When does the tail 1/r⁶ + 1/r¹² outside a hard core first bind in the d wave? Pointwise and averaged bounds

Take H = −∇² − g v(r) (ħ = 1, mass ½) in the continuum in three dimensions, with v(r) = 1/r⁶ + 1/r¹² outside a hard core at r = 1, where the wavefunction vanishes. Bound states with ℓ = 2 appear at g = g₁, g₂, …. Write the radial function at zero energy as f/r³, and bound g₁ by iterating from f₀ = 1 − 1/r. Compare the start 1 − 1/r², and the case of ℓ = 3.

Bounds are rounded outwards (lower ones down, upper ones up), and Temple's parameter ρ is rounded down. Errors and gaps come from the printed numbers.

Let h = Gf be the bounded solution of −h″ + 4h′/r = v f with h(1) = 0. G has a positive kernel and eigenvalues 1/gⱼ, so g₁ lies between the extremes of f/Gf for any positive f (Collatz–Wielandt). Put fₙ₊₁ = Gfₙ.

v f₀ = 1/r⁶ − 1/r⁷ + 1/r¹² − 1/r¹³
f₁ = 347/39600 − 1/(36r⁴) + 1/(50r⁵) − 1/(150r¹⁰) + 1/(176r¹¹)
f₀/f₁ has an interior minimum just above 53.8 at r ≈ 1.2, and has its maximum 1/(347/39600) = 39600/347 ≈ 114.12 at r = ∞. Then f₂, f₃ and f₄ are found in the same way, but not written out.

G is symmetric, so aᵢ₊ⱼ = ∫₁^∞ v fᵢ fⱼ dr/r⁴ depends only on i + j, and each aₖ/aₖ₊₁ is a Rayleigh quotient above g₁.
a₀ = 1/9 − 1/5 + 1/11 + 1/15 − 1/8 + 1/17 = 169/67320 ≈ 0.002510398
a₁ ≈ 0.000044827659, a₀/a₁ ≈ 56.00110
a₂ ≈ 8.0257188×10⁻⁷, a₁/a₂ ≈ 55.85501
a₃ ≈ 1.4376237×10⁻⁸, a₂/a₃ ≈ 55.82628
a₄ ≈ 2.5754769×10⁻¹⁰, a₃/a₄ ≈ 55.81971

Temple's inequality needs a number ρ ≤ g₂. Here Tr G = ∫₁^∞ r v (1 − 1/r⁵) dr/5 = 31/900 ≈ 0.034444, so g₁ ≤ a₁/a₂ ≤ 55.86 gives g₂ ≥ 1/(31/900 − 1/55.86) ≥ 60.4. Likewise Tr G² = 641747/1750612500 ≈ 0.00036658 gives g₂ ≥ 147. With ρ = 147, g₁ ≥ (ρaₖ₊₁ − aₖ)/(ρaₖ₊₂ − aₖ₊₁) if the numerator is positive, and k = 0 gives about 0.00407927/0.0000731504. The row for fₙ gives the extremes of fₙ₋₁/fₙ, and then Temple's lower and Rayleigh's upper bound from the unrounded moments up to a₂ₙ, each pair with its relative gap.

iterate | least ratio | greatest | gap/g₁ | Temple | Rayleigh | gap/g₁
f₁ | 53.8 | 114.2 | 108% | 55.765 | 55.856 | 0.16%
f₂ | 55.37 | 59.8 | 7.9% | 55.8156 | 55.8198 | 0.0075%
f₃ | 55.67 | 56.56 | 1.6% | 55.817226 | 55.81753 | 0.00054%
f₄ | 55.753 | 56.00 | 0.44% | 55.8173063 | 55.817334 | 0.000050%

A validated node count gives 55.8173132 < g₁ < 55.8173133, and g₂ ≈ 175.7. Measured from the middle of that interval, the last step divided the least ratio's error by 2.3 and Rayleigh's by 10.

Starting instead from f₀ = 1 − 1/r²:
v f₀ = 1/r⁶ − 1/r⁸ + 1/r¹² − 1/r¹⁴
f₁ = 1211/84150 − 1/(36r⁴) + 1/(66r⁶) − 1/(150r¹⁰) + 1/(204r¹²)
f₀/f₁ has an interior minimum just above 54.1 at r ≈ 1.3, and has its maximum, from the slopes, 2/(236/8415) = 8415/118 ≈ 71.314 at r = 1. Then f₂ is found in the same way, but not written out.
a₀ = 1/9 − 2/11 + 1/13 + 1/15 − 2/17 + 1/19 = 16352/2078505 ≈ 0.007867193
a₁ ≈ 0.00014068330, a₀/a₁ ≈ 55.92130
a₂ ≈ 2.5195468×10⁻⁶, a₁/a₂ ≈ 55.83675
So a₁/a₂ gives g₁ ≤ 55.837, an error of 0.035% instead of 0.069%, and f₁/f₂ lies between 55.43 and 57.4, a gap of 3.5% instead of 7.9%.

For ℓ = 3, the radial function is f/r⁴, −h″ + 6h′/r = v f with h(1) = 0, and aᵢ₊ⱼ = ∫₁^∞ v fᵢ fⱼ dr/r⁶. From f₀ = 1 − 1/r:
v f₀ = 1/r⁶ − 1/r⁷ + 1/r¹² − 1/r¹³
f₁ = 58/8415 − 1/(44r⁴) + 1/(60r⁵) − 1/(170r¹⁰) + 1/(198r¹¹)
f₀/f₁ has an interior minimum just above 70.2 at r ≈ 1.3, and has its maximum 1/(58/8415) = 8415/58 ≈ 145.09 at r = ∞. Then f₂ is found in the same way, but not written out.
a₀ = 1/11 − 1/6 + 1/13 + 1/17 − 1/9 + 1/19 = 1255/831402 ≈ 0.001509498
a₁ ≈ 0.000020750118, a₀/a₁ ≈ 72.74650
a₂ ≈ 2.8575391×10⁻⁷, a₁/a₂ ≈ 72.61534
a₃ ≈ 3.9363706×10⁻⁹, a₂/a₃ ≈ 72.59324
a₄ ≈ 5.4227908×10⁻¹¹, a₃/a₄ ≈ 72.58939
Tr G² = 206627/925279740 ≈ 0.00022331 and g₁ ≤ a₁/a₂ ≤ 72.62 allow ρ = 172. Temple's quotient at f₂ is about (3.91302×10⁻⁷)/(5.39083×10⁻⁹), so the moments give 72.5865 ≤ g₁ ≤ 72.58939, while f₁/f₂ lies between 72.12 and 76.9. These gaps are 0.0040% and 6.6% of the node count's g₁ ≈ 72.589.